Sharing out the kinetic energy in H₅⁴⁺ as a piece of the face-centred cubic lattice

Nuclei 1–5, each of charge 1, are fixed at (0,1,1), (1,1,0), (2,1,1), (3,0,1) and (3,2,1), in units of 2/√2. An electron in ℝ³, at distances r₁, …, r₅ from them, has H = −½Δ − 1/r₁ − … − 1/r₅ in atomic units. How well do fragments of fewer than 5 nuclei bound its ground energy E from below?

Bounds are rounded outwards (lower ones down, upper ones up). Gaps, and the percentages of them closed, come from the printed bounds.

The point group Cs makes the sites within {4,5} equivalent. The distances are
site | to 1 | to 2 | to 3 | to 4 | to 5
1 | 0 | 2 | 2.83 | 4.47 | 4.47
2 | 2 | 0 | 2 | 3.46 | 3.46
3 | 2.83 | 2 | 0 | 2 | 2
4 | 4.47 | 3.46 | 2 | 0 | 2.83

If H is an average of Hamiltonians with charges on fewer sites, E is at least the average of their ground energies, since H's ground state is a trial state for each of these fragments. If each fragment's weight is shared among its images under Cs, it's enough to match the total charges 1 on {1}, 1 on {2}, 1 on {3} and 2 on {4,5}. Single atoms do best with charge 5 each and the weights 1/5, 1/5, 1/5 and 2/5, which gives E ≥ −12.5. For more sites, a search with linear programs picks weights, and charges in steps of 0.5. Pairs are certified in spheroidal coordinates, larger fragments by Birman–Schwinger.

With nearest-neighbour pairs:
−½Δ − 3/r₁ − 3/r₂ (sites 2 apart) ≥ −6.108, weight 1/3
−½Δ − 1.5/r₃ − 3/r₄ (sites 2 apart) ≥ −5.255, weight 2/3
The charges add up: (1/3)(3) = 1 on {1}; (1/3)(3) = 1 on {2}; (2/3)(1.5) = 1 on {3}; (2/3)(3) = 2 on {4,5}. So E ≥ −(1/3)(6.108) − (2/3)(5.255) ≥ −5.540.

With all pairs:
−½Δ − 2.5/r₁ − 2.5/r₃ (sites 2.83 apart) ≥ −4.042, weight 2/5
−½Δ − 2.5/r₂ − 2.5/r₄ (sites 3.46 apart) ≥ −3.857, weight 2/5
−½Δ − 2.5/r₄ − 2.5/r₅ (sites 2.83 apart) ≥ −4.042, weight 1/5
The charges add up: (2/5)(2.5) = 1 on {1}; (2/5)(2.5) = 1 on {2}; (2/5)(2.5) = 1 on {3}; (2/5)(2.5) + (1/5)(5) = 2 on {4,5}. So E ≥ −(2/5)(4.042) − (2/5)(3.857) − (1/5)(4.042) ≥ −3.968.

With triples:
−½Δ − 2/r₁ − 1.5/r₂ − 2/r₃ (sites 2, 2.83, 2 apart) ≥ −3.649, weight 1/5
−½Δ − 1.5/r₁ − 1.5/r₃ − 1.5/r₄ (sites 2.83, 4.47, 2 apart) ≥ −2.507, weight 2/15
−½Δ − 2/r₁ − 2/r₃ − 2/r₄ ≥ −3.812, weight 1/5
−½Δ − 1.5/r₂ − 1.5/r₄ − 1.5/r₅ (sites 3.46, 3.46, 2.83 apart) ≥ −2.215, weight 7/15
The charges add up: (1/5)(2) + (2/15)(1.5) + (1/5)(2) = 1 on {1}; (1/5)(1.5) + (7/15)(1.5) = 1 on {2}; (1/5)(2) + (2/15)(1.5) + (1/5)(2) = 1 on {3}; (2/15)(1.5) + (1/5)(2) + (7/15)(3) = 2 on {4,5}. So E ≥ −(1/5)(3.649) − (2/15)(2.507) − (1/5)(3.812) − (7/15)(2.215) ≥ −2.861.

With quadruples:
−½Δ − 1/r₁ − 1/r₂ − 1/r₃ − 1/r₄ (sites 2, 2.83, 4.47, 2, 3.46, 2 apart) ≥ −1.967, weight 1/4
−½Δ − 1.5/r₁ − 1.5/r₂ − 1.5/r₃ − 1.5/r₄ ≥ −3.346, weight 3/16
−½Δ − 1.5/r₁ − 1/r₂ − 1.5/r₄ − 1.5/r₅ (sites 2, 4.47, 4.47, 3.46, 3.46, 2.83 apart) ≥ −2.440, weight 3/32
−½Δ − 1.5/r₁ − 1/r₃ − 1/r₄ − 1/r₅ (sites 2.83, 4.47, 4.47, 2, 2, 2.83 apart) ≥ −2.077, weight 7/32
−½Δ − 1.5/r₂ − 1/r₃ − 1.5/r₄ − 1.5/r₅ (sites 2, 3.46, 3.46, 2, 2, 2.83 apart) ≥ −2.911, weight 1/4
The charges add up: (1/4)(1) + (3/16)(1.5) + (3/32)(1.5) + (7/32)(1.5) = 1 on {1}; (1/4)(1) + (3/16)(1.5) + (3/32)(1) + (1/4)(1.5) = 1 on {2}; (1/4)(1) + (3/16)(1.5) + (7/32)(1) + (1/4)(1) = 1 on {3}; (1/4)(1) + (3/16)(1.5) + (3/32)(3) + (7/32)(2) + (1/4)(3) = 2 on {4,5}. So E ≥ −(1/4)(1.967) − (3/16)(3.346) − (3/32)(2.440) − (7/32)(2.077) − (1/4)(2.911) ≥ −2.530.

All 5 nuclei together, with 10 Sturmian shells each, give −2.3832 ≤ E ≤ −2.3745 in 1.4 s. Gaps are measured from −2.3745.
fragments | site sets tried | lower | gap/(−E) | previous gap closed | added time
atoms | 4 | −12.5 | 426% | – | –
nearest-neighbour pairs | 3 | −5.540 | 133% | 69% | 0.3 s
all pairs | 7 | −3.968 | 67% | 50% | 0.2 s
triples | 7 | −2.861 | 20% | 69% | 18 s
quadruples | 4 | −2.530 | 6.5% | 68% | 24 s

By weight, the chosen pairs are 3.08 apart, against 2.95 over all 10 pairs. Searching again without one pair and its equivalents takes −3.968 to −4.094 for {2,4}, −4.057 for {1,3} and −3.994 for {4,5}. The pair bound lets each fragment choose its own state, with these uncertified moments:
state | ⟨−½Δ⟩ | ⟨1/r⟩ at 1 | ⟨1/r⟩ at 2 | ⟨1/r⟩ at 3 | ⟨1/r⟩ at 4,5
{1,3}, charges 2.5, 2.5 | 2.98 | 1.40 | – | 1.40 | –
{2,4}, charges 2.5, 2.5 | 3.07 | – | 1.39 | – | 1.39
{4,5}, charges 2.5, 2.5 | 2.98 | – | – | – | 1.40
all 5 | 0.64 | 0.395 | 0.621 | 1.01 | 0.494
On average they pay 3.02 of kinetic energy for 6.99 of attraction, where the real state pays 0.64 for 3.0.

The nuclei repel by at least 3.731, so the −3.968 from all pairs, unlike the atoms' bound, puts this geometry above −0.5, the energy of hydrogen and 4 distant bare nuclei.